Stability against breakup of charges (−2, −3, +4, +1) of masses (3, 2, 1.5, 1)

Four point charges move in continuous three-dimensional space, with H = Σ pᵢ²/2mᵢ + Σᵢ<ⱼ qᵢqⱼ/rᵢⱼ and ħ = 1. Particles 1 to 4 have charges −2, −3, +4, +1 and masses 3, 2, 1.5, 1. E is the bottom of the spectrum, at zero total momentum. Labels such as 13 name groups of particles. Is there a bound state, and by how much?

All bounds are rounded outwards (lower ones down, upper ones up). Percentages come from the printed numbers and, except the first trial function's, are rounded down.

By the HVZ theorem the continuum starts at the lowest breakup into two fragments. A trial energy proves binding only against lower bounds on those. A fragment with no attraction counts as 0, and a pair with attraction −g/r and ν = 1/mᵢ + 1/mⱼ has −g²/(2ν). Triples are bounded below by a verified local energy (Barta) or by their pairs. Upper bounds come from Gaussians or from their own breakups. Rounded outwards:
13: g = 8, ν = 1, energy −32
14: g = 2, ν = 4/3, energy −1.5
23: g = 12, ν = 7/6, energy [−61.715, −61.714]
24: g = 3, ν = 1.5, energy −3
123: [−67.284, −67.135], at least 8.7% below its pair 23
124: [−3.005, −3.000], not shown to be below its pair 24
134: [−32.046, −32.000], not shown to be below its pair 13
234: [−61.817, −61.714], not shown to be below its pair 23

The breakups are:
fragments | their charges | energy
123 + 4 | −1, +1 | [−67.284, −67.135]
14 + 23 | −1, +1 | [−63.215, −63.214]
234 + 1 | +2, −2 | [−61.817, −61.714]
13 + 24 | +2, −2 | −35
134 + 2 | +3, −3 | [−32.046, −32.000]
124 + 3 | −4, +4 | [−3.005, −3.000]
12 + 34 | −5, +5 | 0
The lowest is 123 + 4. If the lowest breakup has oppositely charged fragments, their 1/r tail binds them. Here every breakup is of that type. So the system is bound whatever a trial function gives.

A first trial function is exp(−Σ aᵢⱼrᵢⱼ²), with a₁₃ = 1.7, a₁₄ = 0.20, a₂₃ = 30, a₂₄ = 0.11 and the rest zero. Its kinetic energy is (3/2)Σaν ≈ (3/2)(1.7 × 1 + 0.20 × 4/3 + 30 × 7/6 + 0.11 × 1.5) ≈ 55.7. Each ⟨1/r⟩ is √(8/(πΩ)), where Ω is the pair's resistance in a network of conductances aᵢⱼ: Ω₁₂ = 0.5953, Ω₁₃ = 0.5647, Ω₁₄ = 3.301, Ω₂₃ = 0.03326, Ω₂₄ = 3.474, Ω₃₄ = 3.466. The potential energy is 6 × 2.068 − 8 × 2.124 − 2 × 0.8783 − 12 × 8.750 − 3 × 0.8562 + 4 × 0.8571 ≈ −110.5. The total, about −54.8, is 19% short of −67.284.

Sums of such Gaussians, with every aᵢⱼ locally optimized as a random search adds terms, under a growing cap on their widths, give in ball arithmetic the upper bounds U. Margins are relative, and rounded down.
Gaussians | U | margin below −67.284 | below −67.135 (no proof) | seconds
1 | −55.4 | −17.7% | −17.5% | 0.02
3 | −64.5 | −4.14% | −3.93% | 0.08
8 | −67.0 | −0.423% | −0.202% | 0.2
20 | −67.488 | 0.303% | 0.525% | 0.9
60 | −67.579 | 0.438% | 0.661% | 2.4
200 | −67.590 | 0.454% | 0.677% | 11

U first passes −67.284 with 20 Gaussians. The system is bound, by at least 0.306. A separate splitting of H into triples gives E ≥ −68.19, so the binding energy is at most 1.06.

In the last trial state (⟨1/r⟩ is rounded so as to raise the energy, and ⟨r⟩ is uncertified):
pairs | qᵢqⱼ | ⟨1/r⟩ | ⟨r⟩ | ⟨r⟩ of the pair alone
12 | +6 | 3.9207 | 0.345 | –
13 | −8 | 5.0984 | 0.316 | 0.188
14 | −2 | 0.91226 | 1.66 | 1.00
23 | −12 | 9.7456 | 0.157 | 0.146
24 | −3 | 0.88008 | 1.68 | 0.750
34 | +4 | 0.87343 | 1.68 | –